Quantum Max Cut on a graph with 10 vertices and 18 edges, with weights

On 10 qubits, hᵢⱼ = (1 − SWAPᵢⱼ)/2 projects on a singlet. Bound the top eigenvalue λ of Σ w hᵢⱼ over the 18 edges:
w = 3 on 2–3, 3–5, 4–5, 9–10
w = 2 on 1–2, 3–4, 3–7, 5–6, 6–7, 6–8, 7–10
w = 1 on 1–3, 2–10, 4–10, 5–9, 7–8, 8–9, 8–10

Bounds are rounded outwards (lower ones down, upper ones up). Percentages come from the printed bounds, and the share of λ that the matching achieves is rounded down.

Any state's score bounds λ from below. A maximum cut, {1,3,5,8,10} | {2,4,6,7,9}, misses 1–3, 3–5, 6–7, 8–10, and scores 26/2 as a product state. Singlets on the matching 1–2, 3–7, 4–5, 6–8, 9–10 leave 1/4 on the other edges, and score 12 + 21/4 = 17.25.

From above, a star of d edges has Σh ≤ (d+1)/2, so the positive parts of 2⟨h⟩ − 1 form a fractional matching. Its dual, yᵢ + yⱼ ≥ w with y = 5/2 on {5,10}, 2 on {2}, 3/2 on {3,6} and 1/2 on {4,7,8,9} (0 elsewhere), gives λ ≤ (33 + 12)/2 = 22.5.

Squares of Hermitian operators are nonnegative, and expand by h² = h and {hᵢⱼ, hᵢₖ} = (hᵢⱼ + hᵢₖ − hⱼₖ)/2.
  (5 − 3(h₁,₂ + h₂,₃) − h₂,₁₀)² = 25 − 15(h₁,₂ + h₂,₃) − 6h₂,₁₀ − 4.5h₁,₃ − 1.5(h₁,₁₀ + h₃,₁₀), weight 22
  (6 − 3h₂,₃ − h₃,₅ − 4h₃,₇)² = 36 − 19.5h₂,₃ − 7.5h₃,₅ − 24h₃,₇ − 1.5h₂,₅ − 6h₂,₇ − 2h₅,₇, weight 15
  (10 − 3h₃,₅ − 5h₄,₅ − 4(h₅,₆ + h₅,₉))² = 100 − 31.5h₃,₅ − 47.5h₄,₅ − 40(h₅,₆ + h₅,₉) − 7.5h₃,₄ − 6(h₃,₆ + h₃,₉) − 10(h₄,₆ + h₄,₉) − 8h₆,₉, weight 7
  (8 − 4h₅,₆ − 3h₆,₇ − 5h₆,₈)² = 64 − 32h₅,₆ − 25.5h₆,₇ − 37.5h₆,₈ − 6h₅,₇ − 10h₅,₈ − 7.5h₇,₈, weight 9
  (6 − 4h₃,₇ − 2h₆,₇ − 3h₇,₁₀)² = 36 − 22h₃,₇ − 13h₆,₇ − 18h₇,₁₀ − 4h₃,₆ − 6h₃,₁₀ − 3h₆,₁₀, weight 9
  (7 − h₂,₁₀ − 2h₄,₁₀ − 3h₇,₁₀ − 5h₉,₁₀)² = 49 − 8h₂,₁₀ − 15h₄,₁₀ − 21h₇,₁₀ − 30h₉,₁₀ − h₂,₄ − 1.5h₂,₇ − 2.5h₂,₉ − 3h₄,₇ − 5h₄,₉ − 7.5h₇,₉, weight 19
  (3 − 2(h₁,₂ + h₁,₃ + h₂,₃))² = 9 − 6(h₁,₂ + h₁,₃ + h₂,₃), weight 38
  (3 − 2(h₃,₄ + h₃,₅ + h₄,₅))² = 9 − 6(h₃,₄ + h₃,₅ + h₄,₅), weight 86
  (3 − 2(h₆,₇ + h₆,₈ + h₇,₈))² = 9 − 6(h₆,₇ + h₆,₈ + h₇,₈), weight 37
  (3 − 2(h₈,₉ + h₈,₁₀ + h₉,₁₀))² = 9 − 6(h₈,₉ + h₈,₁₀ + h₉,₁₀), weight 47
The weighted sum is ≥ 0, with constant 22×25 + 15×36 + 7×100 + 9×64 + 9×36 + 19×49 + 38×9 + 86×9 + 37×9 + 47×9 = 5493. Dropping non-edges, each coefficient of −h should reach 284w:
  1–2: 22×15 + 38×6 = 558, short by 10
  1–3: 22×4.5 + 38×6 = 327
  2–3: 22×15 + 15×19.5 + 38×6 = 850.5, short by 1.5
  2–10: 22×6 + 19×8 = 284
  3–4: 7×7.5 + 86×6 = 568.5
  3–5: 15×7.5 + 7×31.5 + 86×6 = 849, short by 3
  3–7: 15×24 + 9×22 = 558, short by 10
  4–5: 7×47.5 + 86×6 = 848.5, short by 3.5
  4–10: 19×15 = 285
  5–6: 7×40 + 9×32 = 568
  5–9: 7×40 = 280, short by 4
  6–7: 9×25.5 + 9×13 + 37×6 = 568.5
  6–8: 9×37.5 + 37×6 = 559.5, short by 8.5
  7–8: 9×7.5 + 37×6 = 289.5
  7–10: 9×18 + 19×21 = 561, short by 7
  8–9: 47×6 = 282, short by 2
  8–10: 47×6 = 282, short by 2
  9–10: 19×30 + 47×6 = 852
Since h ≤ 1, λ ≤ (5493 + 51.5)/284 < 19.5229.

Diagonalization certifies 18.38543 ≤ λ ≤ 18.38544. Measured from the lower end, the stars are 22% off and these squares 6.2%. At level k of a hierarchy, a semidefinite program finds the best sum of squares of degree-k polynomials in Paulis or swaps:
  Pauli level 1 (45 moments): λ ≤ 24.7432, 35% off
  swap level 1 (675 moments, 0.1 s): λ ≤ 18.6034, 1.2% off
  Pauli level 2 (675 moments, 0.3 s): λ ≤ 18.4244, 0.21% off
  swap level 1 plus products of two edges (2902 moments, 14 s): λ ≤ 18.38544, <0.001% off

Uncertified ⟨h⟩ at swap level 1 (in brackets, the top eigenstate): 0.81 (0.84) on 1–2, 0.05 (0.03) on 1–3, 0.64 (0.62) on 2–3, 0.41 (0.39) on 2–10, 0.26 (0.24) on 3–4, 0.41 (0.35) on 3–5, 0.76 (0.79) on 3–7, 0.80 (0.86) on 4–5, 0.45 (0.42) on 4–10, 0.54 (0.51) on 5–6, 0.43 (0.40) on 5–9, 0.51 (0.43) on 6–7, 0.80 (0.88) on 6–8, 0.16 (0.15) on 7–8, 0.52 (0.47) on 7–10, 0.41 (0.33) on 8–9, 0.21 (0.22) on 8–10, 0.84 (0.89) on 9–10. The relaxation puts 12.004 on the 36 pairs within {1,2,3,5…10}, where a total spin ≥ 1/2 allows (9 − 1)(9 + 3)/8 = 12. That constraint alone gains almost nothing.

Total spin 5 scores 0. For each lower total spin S, the top eigenvalue, and its bound from swap level 1 with ⟨hS²⟩ = S(S+1)⟨h⟩ imposed:
  S = 4, irrep [9,1], dimension 10 − 1 = 9: 7.336; bound 7.336
  S = 3, irrep [8,2], dimension 45 − 10 = 35: 12.454; bound 12.623
  S = 2, irrep [7,3], dimension 120 − 45 = 75: 16.125; bound 16.426
  S = 1, irrep [6,4], dimension 210 − 120 = 90: 17.664; bound 18.235
  S = 0, irrep [5,5], dimension 252 − 210 = 42: 18.385; bound 18.560
Only S = 0 has a bound reaching λ.

By the printed squares alone, the matching achieves 17.25/19.5229 ≥ 88.3% of λ.